Replacing an exponential by a rational function for a Yukawa well in three dimensions

(a) A particle in three dimensions has H = −∇² + V with V = −2/r − 12e^(−r)/r (ħ²/2m = 1). E₀ is its lowest energy with angular momentum ℓ = 1. Enclose E₀ using only rational arithmetic for the lower bound.
(b) As in (a), with V = −2/r − 20e^(−r)/r.

Bounds are rounded outwards (lower ones down, upper ones up). Gaps and percentages come from the rounded numbers as printed.

(a) Writing ψ = rYf(r), with Y a spherical harmonic, makes f a radial function in 5 dimensions, with ∇²f = f″ + 4f′/r and weight r⁴.

For real W(r), integrating ‖f′ + Wf‖² by parts gives H = A†A + U, with A = d/dr + W and U = V + div W − W², where div W = W′ + 4W/r (it is enough to treat f that vanish near r = 0). As A†A ≥ 0, E₀ ≥ inf U, and a number lies under U if the difference can be written with no negative term. Cutting the series of e^r makes the well deeper, so V may be replaced by a rational function under it.

With V ≥ −2/r − 12/(r + r²) and W = (7r + 11)/(3(r + 1)),
  div W − W² = −(49r³ + 70r² − 83r − 132)/(9r(r + 1)²)
  r(r + 1)²(U + 49/9) = 10r²/9 − 4r/3 + 2/3 = (2/3)(r − 1)² + 4r²/9 ≥ 0
so E₀ ≥ −49/9 > −5.445.

With V ≥ −2/r − 12/(r + r² + r³/2) and W = (10r + 19)/(5(r + 1)),
  div W − W² = −2(50r³ + 90r² − 87r − 190)/(25r(r + 1)²)
  r(r + 1)²(r² + 2r + 2)(U + 17/4) = r⁵/4 − r⁴/5 + 631r³/100 + 111r²/50 − 359r/50 + 12/5 = (r − 3/5)²(r³/4 + r²/10 + 317r/50 + 224/125) + (457/60)(r − 12/25)² + 23r²/60 ≥ 0
so E₀ ≥ −17/4 = −4.25.

Upper bound. With the true V, f = e^(−ar) has ⟨H⟩ = a² − a − 6a(2a/(2a + 1))⁴, least near a = 3.06. For a = 3, E₀ ≤ 9 − 3 − 18(6/7)⁴ = −8922/2401 < −3.715.

So −4.250 ≤ E₀ ≤ −3.715, a gap of 5.8% of the kinetic energy (9.29). Numerically (uncertified) E₀ ≈ −3.7430. On the same scale the lower bounds −5.445 and −4.250 miss it by 18% and 5.5%, and the upper by 0.30%.

(b) With V ≥ −2/r − 20/(r + r²) and W = (12r + 17)/(3(r + 1)),
  div W − W² = −4(36r³ + 66r² − 11r − 51)/(9r(r + 1)²)
  r(r + 1)²(U + 50/3) = 2r³/3 + 2r² − 22r/9 + 2/3 = (r − 1/2)²(2r/3 + 8/3) + r/18 ≥ 0
so E₀ ≥ −50/3 > −16.667.

With V ≥ −2/r − 20/(r + r² + r³/2) and W = (19r + 29)/(5(r + 1)),
  div W − W² = −(361r³ + 722r² − 69r − 580)/(25r(r + 1)²)
  r(r + 1)²(r² + 2r + 2)(U + 149/10) = 23r⁵/50 − 4r⁴/25 + 621r³/50 + 159r²/25 − 257r/25 + 12/5 = (r − 2/5)²[(23/50)r(r − 25/92)² + 7887r/736 + 15] + 229r⁴/500 + 3491r³/2500 ≥ 0
so E₀ ≥ −149/10 = −14.9.

Upper bound. With the true V, f = e^(−ar) has ⟨H⟩ = a² − a − 10a(2a/(2a + 1))⁴, least near a = 5.18. For a = 21/4, E₀ ≤ 441/16 − 21/4 − (105/2)(21/23)⁴ < −14.173.

So −14.900 ≤ E₀ ≤ −14.173, a gap of 2.7% of the kinetic energy (26.8). Numerically (uncertified) E₀ ≈ −14.1939. On the same scale the lower bounds −16.667 and −14.900 miss it by 9.2% and 2.6%, and the upper by 0.078%.